A quantum dot of 13 unit cubes in three layers

Layer 1:
· A ·
B C ·
D E ·

Layer 2:
· F ·
G H ·
I J ·

Layer 3:
· · ·
K L M
· · ·

Layers are stacked along z, with x to the right and y up the page. Bound the lowest eigenvalue λ of the continuum −∇² in the union of A to M, with ψ = 0 on its surface. Then bound the probabilities of some well-occupied cubes.

Bounds, including those on probabilities, are rounded outwards (lower ones down, upper ones up). Gaps and the probabilities' ranges come from the printed bounds.

Enlarging the dot lowers λ, so the enclosing 3×3×3 box gives λ ≥ π²(1/9 + 1/9 + 1/9) ≥ 3.289. The ball of the same volume 13, with a radius just under 1.4587, lies lower too (Faber–Krahn), so λ ≥ π²/1.4587² ≥ 4.638. Along a wall-to-wall chord of length ℓ, the kinetic energy is at least π²/ℓ² per unit probability. Summed over the axis-parallel chords through a point, 1/ℓ² is 1/9 + 1/9 + 1/4 = 17/36 in C and H; 1/9 + 1/4 + 1/4 = 11/18 in B, E, G and J; 1/4 + 1/4 + 1/4 = 3/4 in D and I; 1/9 + 1/9 + 1 = 11/9 in K and L; 1/9 + 1/4 + 1 = 49/36 in A and F; 1/9 + 1 + 1 = 19/9 in M. So λ ≥ 17π²/36 ≥ 4.660.

A plane section, which costs at least its own lowest level (certified separately), can replace two of the chords. Each cube then pays for its section and for the chord normal to it.

normal | sections and their lower bounds | a cheapest cube | λ ≥
x | ACEFHJL 3.26; BDGIK 4.69; M 19.73 | L: 3.26 + π²/9 | 4.35
y | BCGHKLM 3.47; DEIJ 4.93; AF 12.33 | C: 3.47 + π²/9 | 4.56
z | ABCDE, FGHIJ 4.69; KLM 10.96 | B: 4.69 + π²/9 | 5.78

The inscribed 2×2×2 box BCDEGHIJ gives λ ≤ 3π²/4 ≤ 7.403. A better trial state mixes the normalized ground states of three boxes, each extended by zero: u₁ on BCDEGHIJ (2×2×2, level 7.403), u₂ on ACEFHJ (1×3×2, level 13.44) and u₃ on BCGHKL (2×1×3, level 13.44). Where they overlap, (∫uᵢuⱼ, ∫∇uᵢ·∇uⱼ) is (0.486, 2.94) for u₁u₂ and u₁u₃; (0.348, 1.63) for u₂u₃. These are rounded to the safe side, and ψ = 10u₁ + u₂ + u₃ has ∫ψ² ≥ 122.136 and ∫|∇ψ|² ≤ 888.04, so λ ≤ 7.271.

Hersch's method gives each shared face its own number p, and adds p∫ψ² over that face to the energy on one side and −p∫ψ² on the other, which changes nothing in total. Each cube then separates into intervals with these Robin coefficients at their ends (∞ at walls), and λ is at least the lowest cube's level. The table gives each interval's two coefficients and its ground state, with rounded constants and coordinates measured within the cube, and adds up the exact levels, each rounded down.

cube | x ends: ground state | y | z | level ≥
A | (∞, ∞): sin(πx) | (−2.2, ∞): sinh(2.14(1−y)) | (∞, −0.5): sin(1.17z) | 9.86 − 4.58 + 1.35 = 6.63
B | (∞, −0.3): sin(1.35x) | (0.2, ∞): sin(1.69(1−y)) | (∞, −0.2): sin(1.43z) | 1.82 + 2.85 + 2.05 = 6.72
C | (0.3, ∞): sin(1.74(1−x)) | (0.1, 2.2): sin(1.17(1−y) + 0.49) | (∞, −0.1): sin(1.50z) | 3.03 + 1.36 + 2.26 = 6.65
D | (∞, 0): sin(πx/2) | (∞, −0.2): sin(1.43y) | (∞, −0.2): sin(1.43z) | 2.46 + 2.05 + 2.05 = 6.56
E | (0, ∞): cos(πx/2) | (∞, −0.1): sin(1.50y) | (∞, −0.3): sin(1.35z) | 2.46 + 2.26 + 1.82 = 6.54
F | (∞, ∞): sin(πx) | (−2.6, ∞): sinh(2.57(1−y)) | (0.5, ∞): sin(1.84(1−z)) | 9.86 − 6.61 + 3.37 = 6.62
G | (∞, −0.4): sin(1.26x) | (0.6, ∞): sin(1.88(1−y)) | (0.2, 2.3): sin(1.24(1−z) + 0.49) | 1.59 + 3.53 + 1.53 = 6.65
H | (0.4, ∞): sin(1.79(1−x)) | (0.5, 2.6): sin(1.41(1−y) + 0.50) | (0.1, 2.3): sin(1.18(1−z) + 0.47) | 3.20 + 1.99 + 1.39 = 6.58
I | (∞, 0.1): sin(1.63x) | (∞, −0.6): sin(1.05y) | (0.2, ∞): sin(1.69(1−z)) | 2.66 + 1.10 + 2.85 = 6.61
J | (−0.1, ∞): sin(1.50(1−x)) | (∞, −0.5): sin(1.17y) | (0.3, ∞): sin(1.74(1−z)) | 2.26 + 1.35 + 3.03 = 6.64
K | (∞, −0.2): sin(1.43x) | (∞, ∞): sin(πy) | (−2.3, ∞): sinh(2.25(1−z)) | 2.05 + 9.86 − 5.06 = 6.85
L | (0.2, 3.6): sin(1.36(1−x) + 0.36) | (∞, ∞): sin(πy) | (−2.3, ∞): sinh(2.25(1−z)) | 1.84 + 9.86 − 5.06 = 6.64
M | (−3.6, ∞): sinh(3.59(1−x)) | (∞, ∞): sin(πy) | (∞, ∞): sin(πz) | −12.93 + 9.86 + 9.86 = 6.79

Hence λ ≥ 6.54, set by E, which beats the planes' 5.78. Subdividing tightens this. Each row below uses the optimal p on its grid for the lower bound, and Rayleigh–Ritz with piecewise triquadratic functions for the upper one. Graded parts grow as 1:3:5 from both ends.

parts per side | numbers p | functions | lower | upper | gap/upper | time
1 | 19 | 41 | 6.63 | 7.02 | 5.6% | 8 ms
2 equal | 232 | 547 | 6.73 | 6.94 | 3.0% | 30 ms
4 equal | 2176 | 5447 | 6.819 | 6.914 | 1.4% | 0.5 s
4 graded | 2176 | 5447 | 6.843 | 6.908 | 0.94% | 0.5 s
6 graded | 7704 | 19691 | 6.871 | 6.904 | 0.48% | 6.2 s

Add a potential ±v where the ground state has probability P. As a trial state it gives λ(±v) ≤ λ ± vP, so with λ ≤ 6.904, Hersch's lower bounds on λ(+v) and λ(−v) confine P.

place | v | λ(+v) ≥ | λ(−v) ≥ | proved range of P | best trial state
H | 2 | 7.177 | 6.406 | 13.6% to 24.9% | 18.4%
G | 2 | 7.108 | 6.506 | 10.2% to 19.9% | 14.7%
C | 2 | 7.081 | 6.536 | 8.8% to 18.4% | 13.5%